Bounds on the spin states of a square of two-orbital ions with seven electrons

The cluster has eight orbitals and seven electrons, with model parameters in eV:
- ions A, B, C and D: orbitals a and b at ε = 0, with a raised by 0.3; U = 1.5, J = 0.3
Each atom has Σ εᵢnᵢ + U Σ nᵢ↑nᵢ↓, plus Kanamori's (U − 5J/2)nᵢnⱼ − 2J Sᵢ·Sⱼ + J(c†ᵢ↑c†ᵢ↓cⱼ↓cⱼ↑ + h.c.) for each pair of its orbitals. The hopping −t Σσ (c†ᵢσ cⱼσ + h.c.) has t = 0.8 for A(a)–B(a), B(a)–C(a), C(a)–D(a) and A(a)–D(a).

E(S) is this finite model's lowest energy with total spin S, measured from 2.7 eV, the rounded minimum without hopping. Which spin is lowest, and how much of the Hilbert space does a proof need?

Bounds are rounded outwards (lower ones down, upper ones up, after a tiny safety margin that can shift even round values). Unless stated otherwise, differences and percentages come from the printed numbers.

Write n(s) for an atom with n electrons and spin s. The atomic multiplets used below are
- A, B, C and D: 1(1/2) at 0; 2(1) at 0.9; 2(0) at 1.5; 3(1/2) at 3.6

Sort the states of spin S into classes by the multiplet on each atom, merging classes that differ by a symmetry of the bond pattern. If a state's parts have lengths xₖ, then ⟨H⟩ ≥ Σ fₖxₖ² − 2Σ τₖₗxₖxₗ, where fₖ is class k's atomic energy and τₖₗ, for l < k, is the norm of the hopping between two classes. So this comparison matrix's lowest eigenvalue bounds E(S) from below. H also conserves the parity of the electron count in each of {A(a), B(a), C(a), D(a)}, A(b), B(b), C(b) and D(b), so each parity sector can have its own matrix, and E(S) is at least the least of their bounds. Numerically a lowest state lies in (odd, odd, odd, odd, odd) for S = 3/2 and 7/2. There the matrix has nine classes for S = 3/2 and one class for S = 7/2. Hopping within a class lowers f by the amount shown.

class | A B C D | f | τ to earlier rows, S = 3/2 | τ to earlier rows, S = 7/2 | x² at the bound, S = 3/2 | true weight
1 | 2(1) 2(1) 2(1) 1(1/2) | 0 | 1.29 within | 1.60 within | 0.265 | 0.603
2 | 2(1) 2(0) 2(1) 1(1/2) | 0.6 | – | no such state | 0.082 | 0.046
3 | 2(1) 2(1) 2(0) 1(1/2) | 0.6 | 0.894 to 1, 1.06 to 2, 0.400 within | no such state | 0.179 | 0.051
4 | 2(1) 2(0) 1(1/2) 2(0) | 1.2 | 1.26 to 2 | no such state | 0.028 | 0.012
5 | 2(1) 2(0) 2(0) 1(1/2) | 1.2 | 0.693 to 3, 0.566 to 4, 0.800 within | no such state | 0.063 | 0.006
6 | 3(1/2) 1(1/2) 2(1) 1(1/2) | 1.8 | 1.65 to 1, 1.06 to 2, 0.800 to 3, 0.693 to 5 | no such state | 0.143 | 0.150
7 | 3(1/2) 2(1) 1(1/2) 1(1/2) | 1.8 | 1.26 to 1, 0.800 to 2, 0.566 to 3, 0.566 to 5, 1.13 to 6, 0.800 within | no such state | 0.153 | 0.123
8 | 3(1/2) 1(1/2) 2(0) 1(1/2) | 2.4 | 1.13 to 3, 1.13 to 4, 0.800 to 5, 0.980 to 7 | no such state | 0.043 | <10⁻⁵
9 | 3(1/2) 2(0) 1(1/2) 1(1/2) | 2.4 | 0.800 to 3, 0.800 to 4, 0.566 to 5, 0.800 to 6, 0.693 to 7, 0.566 to 8, 0.400 within | no such state | 0.044 | 0.009

With their entries unrounded, the matrices' lowest eigenvalues are at least −4.2068 and −1.6001. Next, keep all states below a cut in f. Alone they give an upper bound. Keeping their coupling to the rest, whose own block is replaced by floors from its comparison matrix, gives a lower bound. For S = 3/2 the cuts keep 148 and 952 of 1344 states. The last row is a verified diagonalization, and the others took 32 s in all.

method | E(1/2) | E(3/2) | E(5/2) | E(7/2)
classes by charge alone | ≥ −4.7121 | ≥ −4.4970 | ≥ −3.6449 | ≥ −1.6001
classes by multiplet | ≥ −4.2627 | ≥ −4.2068 | ≥ −3.3389 | ≥ −1.6001
classes by multiplet and parity | ≥ −4.2627 | ≥ −4.2068 | ≥ −3.3389 | ≥ −1.6001
cut at 1 eV | [−4.234, −1.314] | [−3.498, −1.426] | [−2.527, −1.513] | [−1.6001, −1.5999]
cut at 3 eV | [−2.3792, −2.3791] | [−2.3803, −2.3802] | [−2.3418, −2.3417] | [−1.6001, −1.5999]
all states | [−2.37919, −2.37918] | [−2.38023, −2.38022] | [−2.34177, −2.34176] | [−1.60001, −1.59999]

For S = 3/2 the multiplet bound in the sector shown misses the last row's upper end by 1.82658 eV, or 77% of |E(3/2)|, which measures the gain from hopping. Making the true state's couplings between classes all negative accounts for 6% of the unrounded slack; that part is interference around loops of classes. The ground state is a quartet, and the doublet is 1.03 to 1.05 meV higher. Given its upper bound, the rows down to the cut at 3 eV already exclude the other spins shown. Comparing the bounds by multiplet and parity with each other would wrongly favour S = 1/2.

With every hopping scaled, the bound by multiplet and parity and a numerical eigenvector give these brackets.

factor | E(1/2) | E(3/2) | E(5/2) | E(7/2) | width/|E(3/2)|
0.25 | [−0.579, −0.375] | [−0.597, −0.410] | [−0.552, −0.411] | [−0.40001, −0.39999] | 46%
0.5 | [−1.672, −0.959] | [−1.673, −0.980] | [−1.394, −0.948] | [−0.80001, −0.79999] | 71%
1.5 | [−6.958, −3.906] | [−6.839, −3.903] | [−5.368, −3.874] | [−2.40001, −2.39999] | 75%
2 | [−9.678, −5.468] | [−9.495, −5.464] | [−7.420, −5.441] | [−3.20001, −3.19999] | 74%